Is Seidl's plan optimal for three electrons with a softened Coulomb repulsion?

On a continuous line, the unit cells from x = 0 to 9 have constant densities ρ = A 0.1, B 0.2, C 0.4, D 0.5, E 0.6, F 0.5, G 0.4, H 0.2, J 0.1. Pairs at distance d repel with w = 1/√(d² + 6.25). V is the least mean repulsion of any plan, a joint distribution of the 3 positions with density ρ.

Bounds on V are rounded outwards (lower ones down, upper ones up), and percentages come from the printed numbers. Numbers after “at least” are rounded down, and those after “within” up, as is the constant κ.

With ∫xρ = 13.5 and ∫x²ρ = 72.000, the mean d² of a pair is at most (72.000 − 182.25/3) = 11.25, which would need a fixed centre of mass. As w is falling and convex in d², V ≥ 0.717.

The running totals of ρ are 0.1, 0.3, 0.7, 1.2, 1.8, 2.3, 2.7, 2.9, 3. Seidl's plan puts particles where they reach t, t + 1 and t + 2, for t uniform in (0, 1), moving linearly through
t | positions | repulsion, at the unrounded positions
0 | 0, 3.6, 5.4 | 0.721
0.1 | 1, 3.8, 5.6 | 0.782
0.2 | 1.5, 4, 5.8 | 0.809
0.3 | 2, 4.17, 6 | 0.837
0.7 | 3, 4.83, 7 | 0.837
0.8 | 3.2, 5, 7.5 | 0.809
0.9 | 3.4, 5.2, 8 | 0.782
1 | 3.6, 5.4, 9 | 0.721
Integrating over t gives V ≤ 0.8082801. The plan would be optimal if w were convex in d, but w is concave below d ≈ 1.77. The tangent at d = 3.19 stays under w down to 0, and using it on that stretch makes w convex and gives V ≥ 0.7933173. The two differ because neighbours come within 1.80.

A plan on cell centres becomes a continuous one, with the same distances, when all particles slide together across their cells. This one gives V ≤ 0.8163:
probability | cells | d | repulsion, rounded
0.1 | AEF | 4, 5, 1 | 0.2120 + 0.1789 + 0.3714 = 0.7623
0.2 | BEG | 3, 5, 2 | 0.2561 + 0.1789 + 0.3123 = 0.7473
0.2 | CEH | 2, 5, 3 | 0.3123 + 0.1789 + 0.2561 = 0.7473
0.2 | CFF | 3, 3, 0 | 0.2561 + 0.2561 + 0.4000 = 0.9122
0.2 | DDG | 0, 3, 3 | 0.4000 + 0.2561 + 0.2561 = 0.9122
0.1 | DEJ | 1, 5, 4 | 0.3714 + 0.1789 + 0.2120 = 0.7623

For a lower bound, take any plan and round each coordinate up or down at random, independently and without bias, to a mesh of spacing h. That adds a variance of h²/6 on average, so if w″ ≤ κ the repulsion rises by at most κh²/6 for each pair, or κh²/2 in all. Here w″ peaks at d² = 9.375, and κ = 0.013 suffices. Whatever the plan, each cell's weight goes equally to its ends, giving node occupations m. So for any potential u on the nodes, the rounded plan costs at least the mesh bound, Σmu + min(repulsion − Σu), minimized over all their configurations. For h = 1, with an optimal u rounded:
x = 0, 1, 2, 3, 4, 5, 6, 7, 8, 9: m = 0.05, 0.15, 0.3, 0.45, 0.55, 0.55, 0.45, 0.3, 0.15, 0.05; u = 0, 0.0691, 0.1585, 0.2479, 0.3261, 0.3289, 0.2562, 0.164, 0.0747, 0.0055
Rounded down, Σmu is 0.70569 and the minimum is 0.09580, with particles at 3, 5 and 8.

Finer meshes, with upper bounds from sliding plans across cells of side h (the best of which stands for V in gap/V), give
h | nodes | mesh bound | κh²/2, rounded up | V ≥ | V ≤ | gap/V | time
1 | 10 | 0.8014 | 0.0065 | 0.7949 | 0.8163 | 2.7% | 0.02 s
1/2 | 19 | 0.8063 | 0.0017 | 0.8046 | 0.8090 | 0.55% | 0.02 s
1/4 | 37 | 0.80680 | 0.00041 | 0.80639 | 0.80747 | 0.13% | 0.03 s
1/8 | 73 | 0.806934 | 0.000102 | 0.806832 | 0.807126 | 0.036% | 0.09 s
1/16 | 145 | 0.806976 | 0.000026 | 0.806950 | 0.807019 | 0.0086% | 0.5 s
1/32 | 289 | 0.8069858 | 0.0000064 | 0.8069794 | 0.8069978 | 0.0023% | 2 s

In the finest mesh plan, particles can coincide, and the centre of mass has variance 0.45, against 0.58 in Seidl's. A particle's mean distance to its nearest neighbour, by its cell, is (uncertified)
cell | A | B | C | D | E | F | G | H | J
Seidl's plan | 3.20 | 2.49 | 2.00 | 1.80 | 1.88 | 1.80 | 2.00 | 2.49 | 3.20
mesh plan | 3.38 | 2.65 | 2.23 | 1.24 | 1.88 | 1.24 | 2.23 | 2.65 | 3.38

The best of these bounds are 0.8069794 ≤ V ≤ 0.8069978, so Seidl's plan is too high by at least 0.15%. Changing the range in w = 1/√(d² + s), and taking the better of the mesh h = 1/16 and the bounds from Seidl's plan:
s | V ≥ | V ≤ | Seidl's plan | which is
1 | 1.0854 | 1.0855 | 1.0855 | optimal, as the tangent at d = 1.28 leaves w unchanged at all its distances
2.25 | 0.99028 | 0.99041 | 0.99041 | within 0.014%, but not proved optimal
16 | 0.60367 | 0.60370 | 0.60960 | too high by at least 0.97%
56.25 | 0.36878 | 0.36879 | 0.37148 | too high by at least 0.72%